A characteristic polynomial for atoms coupled to cavities on two triangles that share a side

The bonds ⟨ij⟩ are 1–2, 1–3, 2–3, 2–4, 3–4. N bosonic excitations hop by −Σ t(bᵢ†bⱼ + bⱼ†bᵢ). On sites 1 and 4 a two-level atom holds at most one, at energy δ, and elsewhere a cavity holds any number, at energy 0. Enclose the lowest eigenvalue E₀ for
  (a) N = 2; t = 1; δ = 2
  (b) N = 2; t = 3 on 2–3 and 2 elsewhere; δ = −8
  (c) N = 2; t = 1 on 2–3 and 3 elsewhere; δ = −4

Bounds are rounded outwards (lower ones down, upper ones up). Percentages come from the rounded numbers as printed.

(a) Use the symmetric wavefunction ψ of the N positions, labelled by the sites' occupations. A hop from a site with n bosons then carries a factor n. No off-diagonal element is positive, so by Perron–Frobenius some ground state is nonnegative and has every symmetry. Up to the site permutations (1 4) and (2 3), the amplitudes (with their weights) are ψ₁ on 1100 (8), ψ₂ on 1001 (2), ψ₃ on 0200 (2), ψ₄ on 0110 (2). The weight w counts the configurations that share an amplitude, times N!/Π nᵢ!. H is symmetric for the squared norm Σ wψ², and ⟨H⟩ = Σ wψ(Hψ)/Σ wψ². On the amplitudes, H acts as
  (Hψ)₁ = ψ₁ − ψ₂ − ψ₃ − ψ₄
  (Hψ)₂ = −4ψ₁ + 4ψ₂
  (Hψ)₃ = −4ψ₁ − 2ψ₄
  (Hψ)₄ = −4ψ₁ − 2ψ₃
The sums of the principal minors, size by size, are 1 + 4 = 5; −4 − 4 − 4 = −12; −16 − 16 − 20 − 16 = −68; −64. So q(x) = det(x − H) = x⁴ − 5x³ − 12x² + 68x − 64 = (x − 2)(x³ − 3x² − 18x + 32).

Expand about a whole number just below the spectrum: q(−4 + u) = u⁴ − 21u³ + 144u² − 332u + 48. The roots u are real because H is Hermitian, and positive because the signs alternate. With cₖ the coefficient of uᵏ, Σ 1/u = −c₁/c₀ and Σ 1/u² = (c₁² − 2c₀c₂)/c₀², and each sum exceeds the term of the lowest root. Σ 1/u = 83/12 gives E₀ ≥ −3.8555 (Newton's step), and Σ 1/u² = (332² − 2·48·144)/48² gives E₀ ≥ −4 + 48/√96400 ≥ −3.8455. The quotient of the sums is a weighted mean of the roots, so E₀ ≤ −4 + 332·48/96400 ≤ −3.8346. The trial state ψ = (4, 2, 9, 9) has Hψ = (−16, −8, −34, −34) and ⟨H⟩ = (−512 − 32 − 612 − 612)/(128 + 8 + 162 + 162) = −442/115 ≤ −3.8434.

Hence −3.8455 ≤ E₀ ≤ −3.8434, a gap of 0.055% of the trial energy's depth below the best unsymmetrized configuration (at 0). Numerically (uncertified) E₀ ≈ −3.84527, so the upper bound has 89% of the slack.

(b) Now
  (Hψ)₁ = −11ψ₁ − 2ψ₂ − 2ψ₃ − 2ψ₄
  (Hψ)₂ = −8ψ₁ − 16ψ₂
  (Hψ)₃ = −8ψ₁ − 6ψ₄
  (Hψ)₄ = −8ψ₁ − 6ψ₃
The minors add to −11 − 16 = −27; 160 − 16 − 16 − 36 = 92; 256 + 256 + 204 + 576 = 1292; −2688. So q(x) = x⁴ + 27x³ + 92x² − 1292x − 2688 = (x − 6)(x³ + 33x² + 290x + 448).

Now q(−19 + u) = u⁴ − 49u³ + 719u² − 2983u + 200. Σ 1/u = 2983/200 gives E₀ ≥ −18.9330, and Σ 1/u² = (2983² − 2·200·719)/200² gives E₀ ≥ −19 + 200/√8610689 ≥ −18.9319. Their quotient gives E₀ ≤ −19 + 2983·200/8610689 ≤ −18.9307. The trial state ψ = (3, 8, 2, 2) has Hψ = (−57, −152, −36, −36) and ⟨H⟩ = (−1368 − 2432 − 144 − 144)/(72 + 128 + 8 + 8) = −511/27 ≤ −18.9259.

Hence −18.9319 ≤ E₀ ≤ −18.9307, a gap of 0.041% of the upper bound's depth below the best unsymmetrized configuration (at −16). Numerically E₀ ≈ −18.93184, so the upper bound has 95% of the slack.

(c) Now
  (Hψ)₁ = −5ψ₁ − 3ψ₂ − 3ψ₃ − 3ψ₄
  (Hψ)₂ = −12ψ₁ − 8ψ₂
  (Hψ)₃ = −12ψ₁ − 2ψ₄
  (Hψ)₄ = −12ψ₁ − 2ψ₃
The minors add to −5 − 8 = −13; 4 − 36 − 36 − 4 = −72; 288 + 288 − 124 + 32 = 484; 1136. So q(x) = x⁴ + 13x³ − 72x² − 484x + 1136 = (x − 2)(x³ + 15x² − 42x − 568).

Now q(−16 + u) = u⁴ − 51u³ + 840u² − 4580u + 2736. Σ 1/u = 1145/684 gives E₀ ≥ −15.4027, and Σ 1/u² = (4580² − 2·2736·840)/2736² gives E₀ ≥ −16 + 2736/√16379920 ≥ −15.3240. Their quotient gives E₀ ≤ −16 + 4580·2736/16379920 ≤ −15.2349. The trial state ψ = (6, 10, 5, 5) has Hψ = (−90, −152, −82, −82) and ⟨H⟩ = (−4320 − 3040 − 820 − 820)/(288 + 200 + 50 + 50) = −750/49 ≤ −15.3061.

Hence −15.3240 ≤ E₀ ≤ −15.3061, a gap of 0.25% of the trial energy's depth below the best unsymmetrized configuration (at −8). Numerically E₀ ≈ −15.3217, so the upper bound has 87% of the slack.